Closed-form bounds for a 16-site piece of the square lattice in the Hubbard model

The sites, with one orbital each, lie on a square grid:

 1   2   3   4   5
 6   7   8   9  10  11
12  13  14  15  16

The 23 nearest-neighbour bonds are 1–2–3–4–5, 6–7–8–9–10–11, 12–13–14–15–16, 1–6, 2–7, 3–8, 4–9, 5–10, 6–12, 7–13, 8–14, 9–15 and 10–16. The Hamiltonian is H = −t Σ hᵢⱼ + U Σ nᵢ↑nᵢ↓, where hᵢⱼ = Σσ (c†ᵢσ cⱼσ + h.c.) hops along a bond. Here t = 1 and U = 4, so energies are in units of t.

We bracket E₀, the lowest energy of this finite lattice model with 16 electrons, from the bond graph and its spectrum. Working figures are rounded, while bounds come from interval arithmetic.

Bounds are rounded outwards (lower ones down, upper ones up, after a tiny safety margin that can shift even round values), and working figures to the nearest. Gaps and percentages come from the printed bounds, and a percentage after “at least” is rounded down.

The graph is bipartite, with the nine sites 1, 3, 5, 7, 9, 11, 12, 14 and 16 on one sublattice and seven on the other, so by Lieb's theorem the ground state has spin 1. Its adjacency matrix A has two zero eigenvalues, and the others are ±x, where y = x² solves y⁷ − 23y⁶ + 188y⁵ − 691y⁴ + 1201y³ − 929y² + 274y − 21 = 0. So x = 3.1615, 2.4720, 1.7321, 1.5355, 1, 0.6483 and 0.3401. Dropping the repulsion gives E₀ ≥ −2Σx ≥ −21.780.

At half filling the repulsion equals 2Σ(nᵢ − 1)². Shared equally among each site's bonds, it leaves 23 dimers, whose lowest states are singlets at w/2 − √(w²/4 + 4), with w the mean of 4/degree over the two ends.

degrees | bonds | w | energy ≥
1 and 4 | 1 | 5/2 | −1.1085
2 and 3 | 6 | 5/3 | −1.3334
2 and 4 | 2 | 3/2 | −1.3861
3 and 3 | 4 | 4/3 | −1.4416
3 and 4 | 7 | 7/6 | −1.5001
4 and 4 | 3 | 1 | −1.5616

These add up to −32.8330, worse than dropping the repulsion. Give each site all of its repulsion and half of each hop. Its d neighbours act as one orbital with hopping √d/2, so that star's lowest energy is 1 − √(1 + d). With one of degree 1, four of degree 2, seven of degree 3 and four of degree 4, E₀ ≥ −0.4143 − 4×0.7321 − 7×1.0000 − 4×1.2361 = −15.2871.

Langer and Mattis's bound splits H − 16 by spin, into two copies of Tσ + Σsᵢ(nᵢσ − ½), where Tσ is one spin's hopping and sᵢ = 2nᵢ,−σ − 1 = ±1 is conserved. With s the diagonal matrix of those signs, each is at least −½tr√(A² + 1 − (As + sA)). Changing sign on one sublattice reverses only the last term, so by concavity it can be dropped:
E₀ ≥ 16 − tr√(A² + 1) ≈ 16 − 2(3.3159 + 2.6666 + 2.0000 + 1.8324 + 1.4142 + 1.1918 + 1.0563) − 2×1 = −12.9544, and the certified bound is E₀ ≥ −12.955.

For upper bounds, let the two spins fill the negative levels of −A with opposite staggered potentials ±Δ. At Δ = 1.5, with ω = √(x² + Δ²), each eigenvalue ±x contributes −x²/ω to the hopping energy and Δ/ω to the total staggered moment.

x | eigenvalues | ω | x²/ω | Δ/ω
3.1615 | 2 | 3.4993 | 2.8563 | 0.4287
2.4720 | 2 | 2.8915 | 2.1134 | 0.5188
1.7321 | 2 | 2.2913 | 1.3094 | 0.6547
1.5355 | 2 | 2.1466 | 1.0984 | 0.6988
1.0000 | 2 | 1.8028 | 0.5547 | 0.8320
0.6483 | 2 | 1.6341 | 0.2572 | 0.9179
0.3401 | 2 | 1.5381 | 0.0752 | 0.9752
0.0000 | 2 | 1.5000 | 0.0000 | 1.0000

The hopping energy is −16.5292, and the moment per site is m = 0.75326. Each site's double occupancy is (1 − mᵢ²)/4, and uneven moments only lower the total, so this spin-density wave's repulsion is at most 16(1 − m²) ≈ 6.9216, and E₀ ≤ −9.607. A self-consistent unrestricted determinant reaches −9.651, with |n↑ − n↓| = 0.89 (11), 0.81 (5, 16), 0.80 (1, 12), 0.74 (6), 0.73 (2, 3, 4, 13, 14, 15), 0.72 (9), 0.71 (7), 0.70 (8) and 0.65 (10) on the sites in brackets.

A product of singlets puts the two-electron ground state on 2–7, 4–5, 6–12, 8–9, 10–11, 13–14 and 15–16 (2 − √8 = −0.8284 each), and leaves one electron on each of sites 1 and 3. The other 16 bonds average to zero, so E₀ ≤ −5.798.

With the unrestricted determinant, −12.955 ≤ E₀ ≤ −9.651, a gap of 34% of that state's binding energy from separate sites. A matrix-product state of bond dimension 200 reaches −10.801, so at least 34% of that gap is on the upper side. Redoing the closed-form constructions at other U gives:

U | E₀ ≥ | ≤ spin-density wave | ≤ product of singlets | gap to the best of these
0.5 | −20.144 | −19.819 | −12.358 | 1.6%
1 | −18.719 | −17.893 | −10.930 | 4.6%
2 | −16.364 | −14.367 | −8.652 | 14%
8 | −8.911 | −5.445 | −3.304 | 64%
16 | −5.269 | −2.833 | −1.723 | 86%